Building the Kantorovich potential of three electrons on 6 sites of a square lattice

A finite lattice model has three electrons, at most one per site. The sites are A (2,0), B (0,1), C (2,1), D (1,2), E (2,2), F (2,3):

      A
  B   C
    D E
      F

The softened Coulomb pair energy 200/√(r² + 2) is rounded to w = 115, 100, 82, 76, 63, 60 at squared distances r² = 1, 2, 4, 5, 8, 9. The mean occupations are ρ = A 0.2, B 0.4, C 0.8, D 0.8, E 0.4, F 0.4. A plan is a mixture of configurations (lists of occupied sites) with these means, and V is the least mean repulsion of any plan. No quantum state with these occupations has less.

The pair energies are
   B   C   D   E   F
A 76 115  76  82  60
B     82 100  76  63
C        100 115  82
D            115 100
E                115

Given any potential u on the sites, call a configuration's repulsion minus its sum of u its net energy. If c is the lowest of the 20 net energies, averaging gives V ≥ c + Σ u_i ρ_i. Start from the Hartree potential Σ_{j≠i} w_ij ρ_j, rounded: u = A 240, B 216, C 215, D 221, E 277, F 229. The lowest is ABE, with c = 234 − 240 − 216 − 277 = −499, so V ≥ −499 + 685.6 = 186.6.

If every lowest configuration has at most k electrons in a set S, but ρ(S) > k, raising u on S by δ gains δ(ρ(S) − k), until a fuller configuration ties. Each step scans many sets for an S with a large gain. It lists the configurations that are lowest, then one that ties with them soonest and its present net energy.
1. S = BCD has ρ = 2 but gets 1 from ABE. BCE has 2 there, at 273 − 216 − 215 − 277 = −435, so δ = 64. Now u = (240, 280, 279, 285, 277, 229), c = −563, V ≥ 250.6.
2. S = CDEF has ρ = 2.4 but gets at most 2 from ABE, BCE. CDE has 3 there, at 330 − 279 − 285 − 277 = −511, so δ = 52. Now u = (240, 280, 331, 337, 329, 281), c = −667, V ≥ 271.4.
3. S = A has ρ = 0.2 but gets none from BCE, CDE, CDF. ADE has 1 there, at 273 − 240 − 337 − 329 = −633, so δ = 34. Now u = (274, 280, 331, 337, 329, 281), c = −667, V ≥ 278.2.
4. S = BD has ρ = 1.2 but gets 1 from ADE, BCE, CDE, CDF. BCD has 2 there, at 282 − 280 − 331 − 337 = −666, so δ = 1. Now u = (274, 281, 331, 338, 329, 281), c = −668, V ≥ 278.4.

The lowest configurations can now be mixed into ρ, and such a plan attains the bound:
probability | configuration | repulsion | sum of u
0.4 | CDF | 100 + 82 + 100 = 282 | 950
0.2 | ADE | 76 + 82 + 115 = 273 | 941
0.2 | BCD | 82 + 100 + 100 = 282 | 950
0.2 | BCE | 82 + 76 + 115 = 273 | 941
Hence V = 0.4·282 + 0.2·273 + 0.2·282 + 0.2·273 = 278.4, which is 64.32 below the mean field, Σ_{i<j} w_ij ρ_i ρ_j = 342.72. Relative to that 64.32, the gap was 143% initially, 43% after step 1, 11% after step 2 and 0.31% after step 3.

An error in the potential leaves the bound valid, at this price:
change | a lowest configuration | change in c | change in Σ u_i ρ_i | loss
u_C + 5 | BCD | −5 | 4 | 1
u_C − 5 | ADE | 0 | −4 | 4
u_D + 5 | ADE | −5 | 4 | 1
u_D − 5 | BCE | 0 | −4 | 4
u_B + 5 | BCD | −5 | 2 | 3
u_B − 5 | ADE | 0 | −2 | 2
u_E + 5 | ADE | −5 | 2 | 3
u_E − 5 | BCD | 0 | −2 | 2